4-state Potts model on the hcp lattice, with J₁, J₁′ and J₂

The infinite hcp lattice consists of the integer points (x, y, z) with x − y ≡ 0 mod 3 for even z and x − y ≡ 1 mod 3 for odd z, with metric R² = x² + xy + y² + 2z². Each site has one of 4 colours s, and H = Σ J δ(sᵢ, sⱼ), counting each pair once, with couplings labelled by symmetry class.

class | R² | example | pairs per site
1 | 3 | (0,0,0) to (1,1,0), Δz = 0 | 3
1′ | 3 | (0,0,0) to (1,0,1), Δz = ±1 | 3
2 | 6 | (0,0,0) to (0,2,1) | 3

Bound the ground-state energy per site, E₀, for (J₁, J₁′, J₂) = (4, −3, −1), (4, 3, 1), (10, 11, 6) and (3, 1, 1).

With spatial averages P = ⟨δ(sᵢ, sⱼ)⟩, the energy per site is E = 3J₁P₁ + 3J₁′P₁′ + 3J₂P₂. An inequality that holds in every state of a small cluster can be averaged over all the cluster's symmetry images. That makes it a linear constraint on these moments in any configuration, periodic or not. Below, a, b, c, … are the values on a cluster's sites, in order, and brackets give the classes of their pairs. Each step adds a constraint that the last optimum violates, and minimizes E again. The steps were picked from a wider search, with the final certificate known.

For (4, −3, −1), E = 12P₁ − 9P₁′ − 3P₂. Term by term, E ≥ −12 at the moments (P₁, P₁′, P₂) = (0, 1, 1).
On the equilateral triangle a (0,0,0), b (1,1,0), c (1,0,1) [ab in class 1; ac, bc in 1′], weights 1, 1, −1 give ⟨Σ N²⟩ = 3 + 2P₁ − 4P₁′ ≥ 1, or L₁ = 1 + P₁ − 2P₁′ ≥ 0. Here N is the total weight of the sites of one colour, and 4 integers with a given sum have the least Σ N² when as equal as possible. It was −1 at the last optimum; now linear programming gives E ≥ −15/2 at (0, 1/2, 1).
On the right triangle a (0,0,0), b (1,1,0), c (0,2,1) [ab in 1; bc in 1′; ac in 2], weights 1, 1, −1 give ⟨Σ N²⟩ = 3 + 2P₁ − 2P₁′ − 2P₂ ≥ 1, or L₂ = 1 + P₁ − P₁′ − P₂ ≥ 0. It was −1/2; now E ≥ −6 at (0, 1/2, 1/2).
On the tetrahedron a (0,0,0), b (1,1,0), c (−1,2,0), d (1,0,1) [ab, ac, bc in 1; ad, bd in 1′; cd in 2], weights 1, 1, 1, −1 give ⟨Σ N²⟩ = 4 + 6P₁ − 4P₁′ − 2P₂ ≥ 1+1, or L₃ = 1 + 3P₁ − 2P₁′ − P₂ ≥ 0. It was −1/2; now E ≥ −9/2 at (0, 1/2, 0).
On the regular tetrahedron a (2,−1,0), b (0,0,0), c (1,1,0), d (1,0,1) [ab, ac, bc in 1; ad, bd, cd in 1′], weights 1, 1, 1, −1 give ⟨Σ N²⟩ = 4 + 6P₁ − 6P₁′ ≥ 1+1, or L₄ = 1 + 3P₁ − 3P₁′ ≥ 0. It was −1/2; now E ≥ −4 at (0, 1/3, 1/3).
The certificate is E + 4 = 3L₃ + L₄, in which no term is negative. From above, a search of periodic cells suggests colour 1 where 2x + 3z ≡ 0, 5 mod 6; colour 2 for 2, 3; otherwise colour 3 (6-site cell). Per cell 0 of 18, 6 of 18 and 6 of 18 pairs are alike, which matches the optimum, so E₀ = −4.
Relative to the ordering energy (a uniformly random configuration’s energy minus this one’s), 4, the gap went 200%, 88%, 50%, 13%, 0, and dropping one constraint reopens it to 25% (L₃) or 13% (L₄). For general couplings the multipliers are −3J₂ on L₃, 2J₂ − J₁′ on L₄ and 3J₁ + 3J₁′ + 3J₂ on P₁. Varying J₂ alone, the proof holds for −1 ≤ J₂ ≤ 0. Above 0 the structure is beaten by colour 1 at (0,0,0), (2,1,1); colour 2 at (1,1,0), (0,2,1); colour 3 at (0,3,0), (1,0,1); otherwise colour 4, with periods (0,0,2), (2,2,0), (−2,4,0) (8-site cell), with moments (0, 1/3, 0).

For (4, 3, 1), E = 12P₁ + 9P₁′ + 3P₂. With L₁ to L₄, E ≥ 0 at (0, 0, 0).
On a (0,0,0), b (1,1,0), c (−1,2,0), d (1,0,1), e (0,2,1) [ab, ac, bc, de in 1; ad, bd, be, ce in 1′; ae, cd in 2], unit weights give ⟨Σ N²⟩ = 5 + 8P₁ + 8P₁′ + 4P₂ ≥ 4+1+1+1, or L₅ = −1 + 4P₁ + 4P₁′ + 2P₂ ≥ 0. It was −1; now E ≥ 3/2 at (0, 0, 1/2).
On the regular octahedron a (0,0,0), b (1,1,0), c (−1,2,0), d (1,0,1), e (−1,1,1), f (0,2,1) [ab, ac, bc, de, df, ef in 1; ad, ae, bd, bf, ce, cf in 1′; af, be, cd in 2], unit weights give ⟨Σ N²⟩ = 6 + 12P₁ + 12P₁′ + 6P₂ ≥ 4+4+1+1, or L₆ = −2 + 6P₁ + 6P₁′ + 3P₂ ≥ 0. It was −1/2; now E ≥ 2 at (0, 0, 2/3).
The certificate is E − 2 = L₆ + 6P₁ + 3P₁′. Take colour 1 where y + 2z ≡ 0 mod 4; colour 2 for 2; colour 3 for 3; otherwise colour 4 (8-site cell). Per cell 0 of 24, 0 of 24 and 16 of 24 pairs are alike, which matches the optimum, so E₀ = 2.
Relative to the ordering energy, 6 − 2 = 4, the gap went 50%, 13%, 0, and dropping one constraint reopens it to 13% (L₆). The simpler choice of colour 1 where 2x + 3z ≡ 0, 5 mod 6; colour 2 for 2, 3; otherwise colour 3 (6-site cell) has moments (0, 1/3, 1/3), so the certificate's nonzero terms are L₆ = 1 and P₁′ = 1/3, and it lies 1 + 3·(1/3) = 2 above the lower bound.

For (10, 11, 6), E = 30P₁ + 33P₁′ + 18P₂. With L₁ to L₆, E ≥ 10 at (1/3, 0, 0).
The certificate is E − 10 = 5L₆ + 3P₁′ + 3P₂. Take colour 1 where 2x + 2y + z ≡ 0 mod 4; colour 2 for 2; colour 3 for 3; otherwise colour 4 (4-site cell). Per cell 4 of 12, 0 of 12 and 0 of 12 pairs are alike, which matches the optimum, so E₀ = 10.
Relative to the ordering energy, 81/4 − 10 = 41/4, dropping one constraint reopens the gap to 24% (L₆). For general couplings the multipliers are J₁/2 on L₆, 3J₁′ − 3J₁ on P₁′ and (6J₂ − 3J₁)/2 on P₂. Varying J₂ alone, the proof holds for J₂ ≥ 5. Below 5 the structure is beaten by colour 1 where y + 2z ≡ 0 mod 4; colour 2 for 2; colour 3 for 3; otherwise colour 4 (8-site cell), with moments (0, 0, 2/3).

For (3, 1, 1), E = 9P₁ + 3P₁′ + 3P₂. With L₁ to L₆, E ≥ 1 at (0, 1/3, 0).
The certificate is E − 1 = (1/2)L₆ + 6P₁ + (3/2)P₂. Take colour 1 at (0,0,0), (2,1,1); colour 2 at (1,1,0), (0,2,1); colour 3 at (0,3,0), (1,0,1); otherwise colour 4, with periods (0,0,2), (2,2,0), (−2,4,0) (8-site cell). Per cell 0 of 24, 8 of 24 and 0 of 24 pairs are alike, which matches the optimum, so E₀ = 1.
Relative to the ordering energy, 15/4 − 1 = 11/4, dropping one constraint reopens the gap to 9.1% (L₆). As P₁′ = 1/3 + (1/6)L₆ − P₁ − (1/2)P₂, any configuration within ε of E₀ has 1/3 − (1/3)ε ≤ P₁′ ≤ 1/3 + (1/3)ε.

The searches whose results were kept took 0.4 s.